Boundary terms in a cluster bound for the Kondo–Hubbard model on the square bilayer at n = 1/2

Spin-½ electrons move on an infinite two-dimensional lattice with sites A and B in each cell. Each site i also has a localized spin ½, labelled i′. Each cell's bonds, with the far end's cell offset in brackets, are of two types:
  α: A–A(1,0), B–B(1,0), A–A(0,1), B–B(0,1), with t = 1
  β (between the layers): A–B, with t = 0.7
Each site has five bonds.

  H = −Σ_bonds t T_ij + Σ_sites [U d_i + J_K S_i·S_i′],

with T_ij = Σ_σ (c†_iσ c_jσ + h.c.), n_i = n_i↑ + n_i↓, d_i = n_i↑ n_i↓ and S_i the spin at i. Here U = 1 and J_K = 1. There are n = 1/2 electrons per site, or 1 per cell, and e is the ground-state energy per site.

Take the cluster A00 B00 A01 A10, with sites numbered 1 to 4 in that order. Sites are named by position, so B10 is site B of cell (1,0). Which equalities between the means of equivalent operators raise its lower bound on e most, starting from equal weights?

Bounds are rounded outwards (lower ones down, upper ones up). Gaps and percentages come from the printed numbers.

Averaging a ground state over the lattice's symmetries keeps its energy and gives equivalent terms equal means. All sites are equivalent. So if a cluster operator h has the same total coefficient, for each type of term, as one cell of H − μ Σ n_i, then 2e − μ = ⟨h⟩, which is at least the lowest level λ of h over all sectors of particle number and Sᶻ. Each bound has its own best μ, and a cluster's means refer to a mixture of the lowest states of h with the right density. The cluster has the bonds α 13 14, β 12. Equal weights give
  h = −2(T_13 + T_14) − 0.7 T_12 + 0.5(S_1·S_1′ + S_2·S_2′ + S_3·S_3′ + S_4·S_4′) + 0.5(d_1 + d_2 + d_3 + d_4) − μ[0.5(n_1 + n_2 + n_3 + n_4)],
and e ≥ −2.8399 at μ ≈ −0.71. The largest sector has 346 states. Some of the means that should agree are (uncertified)
  S_1·S_1′ −0.020, S_2·S_2′ −0.006, S_3·S_3′ −0.042;
  d_1 0.227, d_2 0.001, d_3 0.050;
  n_1 0.969, n_2 0.064, n_3 0.484.

Upper bounds come from trial states. Uncorrelated sites, filled at random so as to minimize just the on-site terms, have energy −0.375. A Fermi sea among frozen local spins (hardly any net spin) gives e ≤ −1.3263. Separate strips holding 3/5 of the bonds, in matrix-product states of bond dimension 50, give e ≤ −1.0530. A gap is the distance from a lower bound to −1.3263, relative to the energy −0.375 + 1.3263 = 0.9513 gained over the uncorrelated sites.

If operators F and G are equivalent in the lattice, a multiple of F − G may be added to h, and the best one forces ⟨F⟩ = ⟨G⟩. Below, operators are averaged over the permutations generated by (3 4). We write X_ij = Σ_σ (c†_iσ c_jσ + h.c.) n_i,−σ and S_ij = ½ c†_i σ c_j + h.c. (σ being the Pauli matrices). For the five types of operator whose means disagree most, among simple ones on up to three orbitals, imposing just the most violated relation gives
  n_1 − n_2, with mean 0.905: e ≥ −2.3764;
  n_2 S_1′·S_2′ − n_1 S_1′·S_2′, with mean 0.678: e ≥ −2.8395;
  X_13 − X_31, with mean 0.349: e ≥ −2.7070;
  d_1 − d_2, with mean 0.226: e ≥ −2.5320;
  X_12 − X_21, with mean 0.224: e ≥ −2.7748.
Each step below makes such trials and keeps the best, reoptimizing all coefficients. An arrow is a translation, and ~ another symmetry.
step | F | G | their sites | ⟨F⟩, ⟨G⟩ before | both after | lower bound | its rise as a share of the starting gap
1 | n_1 | n_2 | A00 ~ B00 | 0.969, 0.064 | 0.583 | −2.3764 | 31%
2 | n_2 | n_3 | B00 ~ A01 | 0.583, 0.417 | 0.500 | −2.3465 | 2.0%
3 | S_1·S_1′ | S_2·S_2′ | A00 ~ B00 | −0.032, −0.228 | −0.040 | −2.3191 | 1.8%
4 | X_12 | X_21 | A00 B00 ~ B00 A00 | 0.247, 0.202 | 0.238 | −2.3164 | 0.2%
5 | S_2·S_2′ | S_3·S_3′ | B00 ~ A01 | −0.038, −0.070 | −0.050 | −2.3144 | 0.1%
6 | S_3′·S_13 | S_1′·S_13 | A01 A00 ~ A00 A01 | −0.048, −0.061 | −0.049 | −2.3135 | 0.1%
7 | X_13 | X_31 | A00 A01 ~ A01 A00 | 0.234, 0.228 | 0.232 | −2.3133 | 0.01%
8 | S_1′·S_12 | S_2′·S_12 | A00 B00 ~ B00 A00 | 0.008, −0.004 | 0.002 | −2.3133 | 0%

Steps 4, 6, 7 and 8 bring in operators that h did not contain. Rounded to three decimals, the final certificate, at μ = −3.289, adds to h
  2.215(n_1 − n_2) + 0.677(n_2 − n_3) + 0.921(S_1·S_1′ − S_2·S_2′) + 0.211(X_12 − X_21) + 0.525(S_2·S_2′ − S_3·S_3′) + 0.273(S_3′·S_13 − S_1′·S_13) + 0.116(X_13 − X_31) + 0.065(S_1′·S_12 − S_2′·S_12).
With 0, 1, 2, … electrons the lowest levels are about 0.00, −0.99, −1.337, −1.16, −0.43, 0.92, 2.76, 8.01, 15.16. The proved minimum gives e ≥ [−1.3375 − 3.289]/2 ≥ −2.3133.

Optimizing the weights of H's terms imposes 6 relations and gives −2.3143. Whole families (on any orbitals, primed or not) add to that:
family | more relations | lower bound | share of that gap closed
+ S_k·S_ij | 3 | −2.3133 | 0.1%
+ n_k S_i·S_j | 9 | −2.3133 | 0.1%
+ S_i·S_j | 3 | −2.3133 | 0.1%
+ the families on up to two orbitals together | 9 | −2.3133 | 0.1%
+ the families on up to three orbitals together | 30 | −2.3132 | 0.1%
The single families' largest mismatches at the optimized weights are S_1′·S_12 0.025 against S_2′·S_12 −0.013; n_1 S_2·S_2′ −0.022 against n_2 S_1·S_1′ −0.033; S_1′·S_2 0.058 against S_1·S_2′ 0.027.
The families d_k S_i·S_j, X_ij and n_i d_j, with 15 relations in all, gain next to nothing alone and have no row. The last row took 0.4 s from a warm start, and the eight chosen relations reach 99.98% of its gain over their starting point.

The gap 0.9869 of the best bound splits among the terms of H by the difference of their uncertified means:
term | coefficient per site | mean in the bound | in the best trial state | part of the gap
S_i·S_i′ | 1 | −0.04704 | −0.03041 | 0.017
d_i | 1 | 0.05331 | 0.05880 | 0.005
T_ij on α bonds | −2 | 0.98857 | 0.61617 | 0.745
T_ij on β bonds | −0.35 | 0.97797 | 0.34976 | 0.220

Result: −2.3132 ≤ e ≤ −1.3263, a gap of 104%. The lower bound comes from adding the families on up to three orbitals together, by a separate certificate that is not shown.